A donor at the edge of a square quantum well in a magnetic field

An electron between hard walls at z = 0 and 1 has H = ½(p + A)² − 1/r, with r measured from z = 0 on the axis, and A = 0.25(−y, x), in effective atomic units. In the continuum, enclose E, the lowest level with L_z = 0, measured from ½π² + 0.25.

Bounds are rounded outwards (lower ones down, upper ones up), with the costs Δ rounded down, and θ and the lowest K up. Percentages come from the printed bounds, and the one after “at most” is rounded up.

With ρ the distance in the plane, 1/r ≤ 1/ρ, and dropping the diamagnetic term gives the two-dimensional level n = 1/2, E ≥ −2 − 0.25, the last term being B(L_z − 1)/2.

Subband n is sin(nπz). The next six subbands, 2, 3, 4, 5, 6 and 7, cost 3, 8, 15, 24, 35 and 48 times ½π² more than the lowest, or at least Δ = 14.8, 39.4, 74, 118, 172 and 236. Hydrogen's ground state and the diamagnetic inequality give ⟨1/r⟩ ≤ √(2⟨K⟩) for the whole kinetic energy K. The ratio of that bound to K's excess over the threshold falls as K grows. So in the higher subbands it is greatest at their lowest K, about 20, where it's √40/14.8 ≤ θ = 0.43. So 0.57Δ is left after the attraction. Let V(ρ) be the elements of 1/r from the lowest subband, with V₁ the diagonal one. Keeping that subband alone, the planar well of depth V₁ bounds E from above. Completing a square with each higher subband's remaining cost gives the deeper well W = V₁ + ΣV²/(0.57Δ), which bounds it from below. The table shows three of the V. Its W sums five, unrounded, and charges the rest of the variance to the sixth Δ.
ρ | 1/ρ | V₁ | V to 2 | V to 3 | V to 4 | variance of 1/r | W | 0.46/ρ + 0.515 + 0.03125ρ²
0.04 | 25.0 | 2.40 | 1.1 | 0.60 | 0.43 | 2.0 | 2.56 | 12.0
0.06 | 16.7 | 2.36 | 1.0 | 0.54 | 0.37 | 1.7 | 2.51 | 8.18
0.1 | 10.0 | 2.28 | 0.94 | 0.43 | 0.27 | 1.2 | 2.39 | 5.12
0.2 | 5.00 | 2.04 | 0.67 | 0.22 | 0.11 | 0.51 | 2.09 | 2.82
0.3 | 3.33 | 1.81 | 0.47 | 0.10 | 0.043 | 0.24 | 1.84 | 2.05
0.4 | 2.50 | 1.60 | 0.34 | 0.044 | 0.019 | 0.12 | 1.62 | 1.67
0.6 | 1.67 | 1.28 | 0.18 | 0.0029 | 0.0062 | 0.031 | 1.29 | 1.29
1 | 1.00 | 0.889 | 0.061 | −0.0059 | 0.0026 | 0.0037 | 0.890 | 1.01
2 | 0.500 | 0.484 | 0.010 | −0.0018 | 6.6e-4 | 1.0e-4 | 0.484 | 0.870
3 | 0.333 | 0.328 | 0.0032 | −6.2e-4 | 2.3e-4 | 1.0e-5 | 0.328 | 0.950
The last column is proved to exceed W, so E ≥ −0.25 − 0.515 − 0.46²/(2·0.5²) ≥ −1.189. The mean squared separation along z is 1·(1/3 − 0.5/π²) ≈ 0.2827, so far out V₁ ≈ 1/ρ − 0.141/ρ³.

Fine staircases put V₁'s level between −0.8747 and −0.8720, so E ≤ −0.8720. All the V² add up to the variance of 1/r in the lowest subband, so W's sum can stop after a few terms, with the remainder charged to the next Δ:
terms | next Δ | lower | gap/binding | seconds
0 | 14.8 | −0.8836 | 1.3% | 0.6
1 | 39.4 | −0.8827 | 1.2% | 0.6
2 | 74 | −0.8826 | 1.2% | 0.6
3 | 118 | −0.8826 | 1.2% | 0.5
5 | 236 | −0.8826 | 1.2% | 0.5
So one subband misses at most 1.3% of the binding energy, which is taken at the upper bound. The staircases' own error is 25% of the last gap.

The one-subband state has ⟨ρ⟩ ≈ 1.04 and ⟨V₁⟩ ≈ 1.04, and ⟨V²⟩/Δ is 0.062/14.8 ≈ 0.0042 for 2, 0.0067/39.4 ≈ 1.7e-4 for 3, 0.0024/74 ≈ 3.2e-5 for 4, 8.5e-4/118 ≈ 7.2e-6 for 5 and 4.3e-4/172 ≈ 2.5e-6 for 6 (uncertified).

Moving the donor (at the centre only odd n couple):
its z | θ | lower | upper | gap/binding
0.5 | 0.24 | −1.4309 | −1.4008 | 2.1%
0.375 | 0.43 | −1.3924 | −1.3297 | 4.7%
0.25 | 0.43 | −1.2308 | −1.1666 | 5.5%
0.125 | 0.43 | −1.0283 | −0.9997 | 2.9%
0 | 0.43 | −0.8826 | −0.8720 | 1.2%
−0.25 | 0.43 | −0.71220 | −0.70845 | 0.53%